A four-state model of the C6–C1 π bond order in chlorobenzene, bounded by hand

Chlorobenzene, C₆H₅Cl, is the planar ring C(Cl)–CH–CH–CH–CH–CH, numbered 1 to 6 in that order, with Cl7 on C1. The ring atoms lie on a circle in the yz plane, with z pointing from its centre to C1 and numbers increasing from +z towards +y, and outside bonds are radial. Its bonds, and their symmetric copies, are C1–C2 = 1.40, C2–C3 = 1.40, C3–C4 = 1.40, C1–Cl7 = 1.75 and C–H = 1.09 Å. Take the Coulomb Hamiltonian Ĥ of 8 π electrons (50 more are frozen) in 7 orbitals: π₁² π₂² π₃² π₄² of Hartree–Fock (RHF) in cc-pVDZ, and the 3 virtual π combinations closest to the STO-3G space. A is the C6–C1 π bond order, ½(u†v + v†u) summed over spin, for their atomic p_x orbitals u and v, averaged over its C₂v images. Atomic orbitals are the valence STO-3G functions, projected on the active orbitals and Löwdin-orthogonalized.

Keep only the RHF determinant Φ and the normalized parts π₃ π₄ → π₅ π₆ of ĤΦ, π₂ → π₅ of AΦ and π₃² → π₆² of ĤΦ. In that order, rounding defines a finite model. With rows separated by semicolons, the energy above Φ's, in 0.01 Eh, is
H = [0, 9, 0, 8; 9, 75, 1, 0; 0, 1, 50, 0; 8, 0, 0, 66],
and A = 0.6539 + 0.01B, with
B = [0, 0, 8, 0; 0, −32, 0, 0; 8, 0, −17, 0; 0, 0, 0, 0].
Enclose ⟨B⟩ in the lowest eigenvector ψ of H, whose eigenvalue is E₀. Bounds are rounded outwards.

The bounds on s² and 2sΔ, and the second proof's energy U, are rounded up before they are used. Widths and the percentage come from the printed numbers.

Without its first row and column, H has Gershgorin discs that start at 75 − 1 = 74, 50 − 1 = 49 and 66. By interlacing, its second eigenvalue is at least β = 49. The discs of B give −32 ≤ B ≤ 8. A trial vector with mean energy U and variance σ² is within an angle of ψ whose sine s obeys s² ≤ σ²/(σ² + (β − U)²). If B has mean b and variance Δ² in it, splitting ψ along and across it gives b − 2sΔ − s²(b + 32) ≤ ⟨B⟩ ≤ b + 2sΔ + s²(8 − b).

Φ itself has U = b = 0, σ² = 9² + 8² = 145 and Δ² = 8² = 64. So s² ≤ 145/(145 + 49²) ≈ 0.0570, 2sΔ ≤ 3.82, and ⟨B⟩ lies in [−5.7, 4.3].

First-order perturbation theory gives (1, −9/75, 0/50, −8/66), and 20 times that rounds to v = (20, −2, 0, −2). Then v·v = 408, Hv = (−34, 30, −2, 28) and Bv = (0, 64, 160, 0), so U = −796/408 ≈ −1.95098, σ² = 2844/408 − U² ≈ 3.1643, b = −128/408 ≈ −0.314 and Δ² = 29696/408 − b² ≈ 72.69. So s² ≤ 3.1643/(3.1643 + 50.951²) ≈ 0.00122, 2sΔ ≤ 0.596, and ⟨B⟩ lies in [−1.0, 0.3].

Correcting each entry but the first by its residual over H_ii − U gives (20, −2 − 26.1/77, 2/52, −2 − 24.1/68), and 5 times that rounds to v = (100, −12, 0, −12). Then v·v = 10288, Hv = (−204, 0, −12, 8) and Bv = (0, 384, 800, 0), so U = −20496/10288 ≈ −1.9922240, σ² = 41824/10288 − U² ≈ 0.096363, b = −4608/10288 ≈ −0.448 and Δ² = 787456/10288 − b² ≈ 76.34. So s² ≤ 0.096363/(0.096363 + 50.992²) ≈ 3.71×10⁻⁵, 2sΔ ≤ 0.107, and ⟨B⟩ lies in [−0.56, −0.34].

A second proof needs no gap. If H + λB − L is positive, its mean in ψ gives λ⟨B⟩ ≥ L − E₀ ≥ L − U, with U = −1.9922 from the last v. Each L is just under the lowest eigenvalue of H + λB, found numerically, at the best of 12 round λ of each sign. For λ = 0.05 and L = −2.0166 that matrix is [2.0166, 9, 0.4, 8; 9, 75.4166, 1, 0; 0.4, 1, 51.1666, 0; 8, 0, 0, 68.0166]. Eliminating from the last row up, exactly but shown rounded, leaves [1.07565, 9, 0.4; 9, 75.4166, 1; 0.4, 1, 51.1666], then [1.07253, 8.99218; 8.99218, 75.39706], and finally 1.07253 − 8.99218²/75.39706 ≈ 8×10⁻⁵. All pivots are positive, so ⟨B⟩ ≥ (−2.0166 + 1.9922)/0.05 = −0.488.

For λ = −0.05 and L = −1.9774 that matrix is [1.9774, 9, −0.4, 8; 9, 78.5774, 1, 0; −0.4, 1, 52.8274, 0; 8, 0, 0, 67.9774]. Eliminating from the last row up, exactly but shown rounded, leaves [1.03591, 9, −0.4; 9, 78.5774, 1; −0.4, 1, 52.8274], then [1.03288, 9.00757; 9.00757, 78.55847], and finally 1.03288 − 9.00757²/78.55847 ≈ 7×10⁻⁵. All pivots are positive, so ⟨B⟩ ≤ (−1.9774 + 1.9922)/(−0.05) = −0.296.

The second proof's interval is 1.1 times narrower than the first proof's best. Together they put ⟨B⟩ in [−0.488, −0.34], and this model's ⟨A⟩ in [0.64902, 0.6505]. Diagonalization (uncertified) gives E₀ = −1.9936, a second eigenvalue of 50.0 against β = 49, and ⟨B⟩ = −0.391, of whose size the width is 38%. With all ¹A₁ states of these orbitals, ⟨A⟩ would be 0.617; the bounds cover neither the truncation nor the rounding.